Lower bounds from spin-reflection positivity for a 16-site piece of the square lattice in the attractive Hubbard model

The sites, with one orbital each, lie on a square grid:

 1   2   3   4
 5   6   7   8   9
    10      11  12
    13  14  15
            16

The 20 nearest-neighbour bonds are 1–2–3–4, 5–6–7–8–9, 11–12, 13–14–15–16, 1–5, 2–6, 3–7, 4–8, 6–10, 8–11, 9–12, 10–13 and 11–15. The Hamiltonian is H = −t Σ hᵢⱼ + U Σ nᵢ↑nᵢ↓, where hᵢⱼ = Σσ (c†ᵢσ cⱼσ + h.c.) hops along a bond. Here t = 1 and U = −2, so energies are in units of t.

E(N) is the lowest energy of this finite lattice model with N electrons. We certify E(4) and its even neighbours.

Bounds are rounded outwards (lower ones down, upper ones up), unless marked ≈. Differences and percentages come from the printed numbers.

Every multiplet of 4 electrons has a state with two of each spin. Its amplitudes form a 120×120 matrix W, indexed by the up and down occupations a and b. H acts as L(W) = TW + WT + D∘W, where T is the one-body operator for two spinless fermions, ∘ multiplies entries and D(a, b) = −2a·b. So D is minus a Gram matrix.

Replacing a Hermitian W by |W| can't raise that term and changes no other, so some lowest state has W₀ ⪰ 0 (Lieb). If W ≻ 0 and L(W) ⪰ eW, then E(4) tr(W₀W) = tr(W₀L(W)) ≥ e tr(W₀W). This matrix form of Barta's bound needs only 120×120 factorizations for 14,400 amplitudes. The one-electron levels are ±2.821, ±2.265, ±1.844, ±1.282, ±1.170, ±0.613, ±0.345 and 0 (twice). W = 1 has L(W) = 2T − 4, so the lowest two give e ≈ 2×(−5.086) − 4 = −14.172. The best determinant found gives −10.92804 and a converged Lanczos vector −11.17389. Errors below are measured from the latter, as shares of the correlation energy between the two, 0.24585.

The matrix exp(−βT) is a number-projected BCS state, and multiplying its entries by exp(−gD), a Gutzwiller factor, keeps it positive. With tr W² = 1 and δ = 10⁻⁷ added to the diagonal, the largest e and the Rayleigh quotient bracket E(4) (a dash is below −100):

β | g = 0 | g = 0.05 | g = 0.1 | g = 0.2 | g = 0.3
0.3 | [−12.4, −8.2] | [−12.4, −8.0] | [−12.5, −7.7] | [−12.7, −7.2] | [−12.9, −6.7]
0.5 | [−11.82, −9.5] | [−11.87, −9.3] | [−11.96, −9.1] | [−12.16, −8.6] | [−12.4, −8.0]
0.7 | [−37, −10.19] | [−12.7, −10.1] | [−11.66, −9.9] | [−11.83, −9.5] | [−12.03, −9.0]
1.5 | [–, −10.79] | [−32, −10.87] | [−15.5, −10.91] | [−11.45, −10.85] | [−11.54, −10.57]
3 | [–, −10.88] | [−41, −10.98] | [−25, −11.05] | [−17.1, −11.085] | [−14.8, −10.92]
10 | [–, −10.88] | [−75, −10.98] | [−56, −11.05] | [−41, −11.095] | [−34, −10.96]

The best lower bound here, at β = 1.5 and g = 0.2, errs by 112%, and the best upper bound, at β = 10 and g = 0.2, by 32%. The latter state's own lower bound is worse than that of W = 1. Lanczos vectors grown from W = 1 needn't be positive, so δ is tuned for their lower bounds.

steps | least eigenvalue of W | δ | E(4) ≥ | error | E(4) ≤ | error
4 | −0.04 | 0.1 | −12.01 | 340% | −9.977 | 487%
8 | −0.01 | 0.1 | −11.80 | 255% | −11.050 | 50%
12 | −0.002 | 0.1 | −12.27 | 446% | −11.163 | 4.4%
16 | −2×10⁻⁴ | 0.003 | −11.49 | 129% | −11.17315 | 0.30%
24 | 5×10⁻⁶ | 3×10⁻⁴ | −11.246 | 29% | −11.17388 | 0.0041%

After 72 Lanczos steps, W's eigenvalues begin 0.963, 0.150, 0.116, 0.091 and 0.081. With δ = 10⁻⁷ it proves −11.17391 ≤ E(4) ≤ −11.17389, in 0.06 s. Other sectors go the same way.

N | size of W | free electrons | E(N) ≥ | E(N) ≤ | E(N) − E(N − 2)
2 | 16 | −5.642 | −5.9881 | −5.9880 | –
4 | 120 | −10.172 | −11.1740 | −11.1738 | [−5.1860, −5.1857]
6 | 560 | −13.860 | −15.6336 | −15.6335 | [−4.4598, −4.4595]

So at N = 4 the next pair costs 0.7259 to 0.7265 more than the last, against 0.842 for free electrons.